A one-dimensional cluster ABC with contact forces

The real line holds one particle A of mass 1, one particle B of mass 3 and one particle C of mass 9. H = Σpᵢ²/2mᵢ + Σgᵢⱼδ(xᵢ − xⱼ) over three pairs (ħ = 1), where g(AB) = 1, g(AC) = −3 and g(BC) = −1. Is ABC stable, and where is the bottom E of its spectrum?

Decimal bounds, including those on the margin of stability, are rounded outwards (lower ones down, upper ones up). Percentages come from the printed bounds.

A pair of reduced mass μ has the cusp exp(−κ|x|), with κ = −μg: κ(AB) = −1 × 3/4 = −3/4, κ(AC) = 3 × 9/10 = 27/10 and κ(BC) = 1 × 9/4 = 9/4. So AC is bound at −½ × 27/10 × 3 = −81/20 and BC is bound at −½ × 9/4 × 1 = −9/8.

Hall–Post: the internal kinetic energy is the sum of the pairs' relative ones with weights (mᵢ + mⱼ)/13, and each weight divides that pair's energy. Dropping the AB repulsion leaves E ≥ −(81/20)/(10/13) − (9/8)/(12/13) = −5187/800 ≥ −6.4838.

Barta: E is at least the least Hψ/ψ of any positive ψ. The product ψ of the three cusps cancels every δ, and decays in each gap at the rate a = Σκ of the pairs spanning it. With vᵢ = −∂ᵢ ln ψ/mᵢ, the three orderings up to reflection have
ordering | a | v | Hψ/ψ = −Σ½mv² | probability
ABC | 39/20, 99/20 | −39/20, −1, 11/20 | −1521/800 − 3/2 − 1089/800 = −381/80 | 5/28
ACB | 39/20, 3/2 | −39/20, 1/20, 1/2 | −1521/800 − 9/800 − 3/8 = −183/80 | 33/56
BAC | 3/2, 99/20 | −1/2, −69/20, 11/20 | −3/8 − 4761/800 − 1089/800 = −123/16 | 13/56
The least value, in BAC, proves E ≥ −123/16 = −7.6875. The probabilities go as 1/Πa, and averaging gives E ≤ −4461/1120 ≤ −3.9830.

The v need not be a gradient. Squaring ∂ᵢ + mᵢvᵢ proves E ≥ −max Σ½mv² whenever the separation speeds of two neighbours, before and after their exchange, add up to at least −2g: −2 for AB, 6 for AC and 2 for BC. The optimum rounds to this, with v reversed and negated in mirror images.
ordering | v | Σ½mv²
ABC | −1.59, −1.08, 0.54 | 4.32585
ACB | −2.78, 0.14, 0.52 | 4.358
BAC | −0.2, −2.71, 0.37 | 4.3481
In ACB, for instance, AC has 2.92 + 3.08 = 6 with CAB and CB has 0.38 + 1.62 = 2 with ABC. Hence E ≥ −4.358.

For an upper bound, let the rate in a gap depend freely on the two groups that it separates: a = 2.4 for A–BC, 1.2 for B–AC and 4.2 for C–AB.
ordering | probability | v | Σ½mv² | contacts Σga
ABC | 0.1538 | −2.4, −0.6, 7/15 | 4.400 | 2.4 − 4.2 = −1.8
ACB | 0.5385 | −2.4, 2/15, 0.4 | 3.200 | −7.2 − 1.2 = −8.4
BAC | 0.3077 | −0.4, −3, 7/15 | 5.720 | 1.2 − 12.6 = −11.4
The unrounded entries give E ≤ −4.1476, and sums of 3, 8 and 24 such functions give −4.1876, −4.2170 and −4.2211 (0.68 s).

Against E ≤ −4.2211, relative gaps are 54% for Hall–Post, 82% for Barta and 3.0% for the unrounded v, whose bound is −4.3494 (9 ms). Dropping the AB repulsion lowers that to −5.198. Uncertified, the optimum's multipliers (and the trial state) give probability 0.464 (0.508) to ACB, 0.389 (0.346) to BAC and 0.147 (0.146) to ABC, while ⟨δ⟩ is 0.47 (0.62) for AB, 2.58 (2.59) for AC and 1.43 (1.28) for BC.

Thresholds are −81/20 for B + AC, −9/8 for A + BC and 0 for C + AB. So ABC is stable, by at least 0.1711 and at most 0.2994, against B + AC.